(A + E)⊗e pseudo-Jahn–Teller model with anharmonicity: lowest level of a sector

A level |s⟩ (σz = −1) and two degenerate levels |i⟩ (σz = +1) are mixed by two degenerate vibrations aᵢ. Their number of quanta, N = Σaᵢ†aᵢ, has no cut-off, and in units of one quantum
H = N + 1.5σz + 0.1N(N − 1) + 0.8Σᵢ(|s⟩⟨i| + |i⟩⟨s|)(aᵢ + aᵢ†).
Enclose the lowest energy E among the states that H connects to |s⟩ with no quanta.

Bounds are rounded outwards (lower ones down, upper ones up). Gaps, misses and percentage errors come from the printed numbers.

Rotations and reflections leave one state for each N: (Σaᵢ†²)ʲ on the starting state for N = 2j, and Σaᵢ†|i⟩⟨s| on that for N = 2j+1. Raising an |s⟩ state gives Σaᵢaᵢ† = N + 2 as the squared norm, and lowering it gives N. In this chain d(n) = ⟨n|H|n⟩ and β(n) = ⟨n−1|H|n⟩², counting sites from 0.
d(2j) = 2j − 1.5 + 0.1(2j)(2j−1) = 0.4j² + 1.8j − 1.5, β(2j) = 0.64(2j).
d(2j+1) = (2j+1) + 1.5 + 0.1(2j+1)(2j) = 0.4j² + 2.2j + 2.5, β(2j+1) = 0.64(2j+2).
Thus d = −1.5, 2.5, 0.7, 5.1, 3.7, 8.5, 7.5, 12.7, … and β = 0, 1.28, 1.28, 2.56, 2.56, 3.84, 3.84, 5.12, ….

For any weight q > 0, a link can lower the energy by at most qψ(n)² + (β/q)ψ(n−1)², by a completed square. So H ≥ diag R, with R(n) = d(n) − q(n) − β(n+1)/q(n+1) and q(0) = 0. The weights q(2j) = 2j and q(2j+1) = 1.6(2j+2) give
R(2j) = 0.4j² + 1.8j − 1.5 − 2j − 0.4 = 0.4j² − 0.2j − 1.9,
R(2j+1) = 0.4j² + 2.2j + 2.5 − 1.6(2j+2) − 0.64 = 0.4j² − j − 1.34.
So R = −1.9, −1.34, −1.7, −1.94, −0.7, … and E ≥ R(3) = −1.94.

Now keep sites 0 to 4 exact. For the tail, q(2j) = 1.25(2j) and q(2j+1) = 1.25(2j+2) give
R(2j) = 0.4j² + 1.8j − 1.5 − 1.25(2j) − 0.512 = 0.4j² − 0.7j − 2.012,
R(2j+1) = 0.4j² + 2.2j + 2.5 − 1.25(2j+2) − 0.512 = 0.4j² − 0.3j − 0.512.
Beyond site 4, R(n) ≥ R(6) = −0.512 ≥ x = −1.843, so there the pivots of H − x, eliminated inwards by p(n) = d(n) − x − β(n+1)/p(n+1), are at least q(n). From q(5) = 7.5, rounding down:
p(4): 5.543 − 3.84/7.5 → 5.031
p(3): 6.943 − 2.56/5.031 → 6.434
p(2): 2.543 − 2.56/6.434 → 2.145
p(1): 4.343 − 1.28/2.145 → 3.746
p(0): 0.343 − 1.28/3.746 → 0.001
All are positive, so E ≥ −1.843. The state ψ = (50, −15, 8, −2, 1) has Σψ² = 2794 and Σdψ² = −3750 + 562.5 + 44.8 + 20.4 + 3.7 = −3118.6, and the links subtract 2(750√1.28 + 120√1.28 + 16√2.56 + 2√2.56) ≥ 2026.1, so ⟨H⟩ ≤ (−3118.6 − 2026.1)/2794 ≤ −1.841.

The coupling lowers the level by S = d(0) − E ≈ 0.342. Each row is a separate certificate, whose pivots keep more digits than the worked ones.
last site kept | lower (pivots) | upper (chain cut there) | gap/S | time
1 | −2.32 (tail) | −1.79 | 1.5 | 2 ms
2 | −1.845 | −1.834 | 0.032 | 2 ms
3 | −1.84182 | −1.84115 | 0.0020 | 3 ms
4 | −1.841812 | −1.841745 | 2.0e-4 | 3 ms
6 | −1.84179412 | −1.84179399 | 3.8e-7 | 3 ms
7 | −1.8417940806 | −1.8417940773 | 9.6e-9 | 3 ms
(tail): set by the least R further out.

The bound −1.94 misses by 29% of S, of which 92.0% is ⟨R⟩ − R(3) and 8.0% the dropped squares. Uncertified, ⟨N⟩ ≈ 0.132 and ⟨σz⟩ ≈ −0.834.

Second-order perturbation theory about site 0 gives −1.5 − 1.28/4 ≈ −1.82000, which is too high by 6.4% of S. Fourth order adds (1.28/4²)(1.28/4 − 1.28/2.2) ≈ −0.02095, and the sum, −1.84095, is too high by 0.25% of S.

With the couplings scaled by λ, new round weights, and the miss and S taken from each row's upper bound:
λ | bound from the least R | E | its miss/S
0.25 | −1.52500 | [−1.52009, −1.52008] | 25%
0.5 | −1.6000 | [−1.5814, −1.5813] | 23%
1.5 | −2.460 | [−2.330, −2.329] | 16%
2 | −3.400 | [−3.094, −3.093] | 19%
3 | −5.640 | [−5.324, −5.323] | 8.3%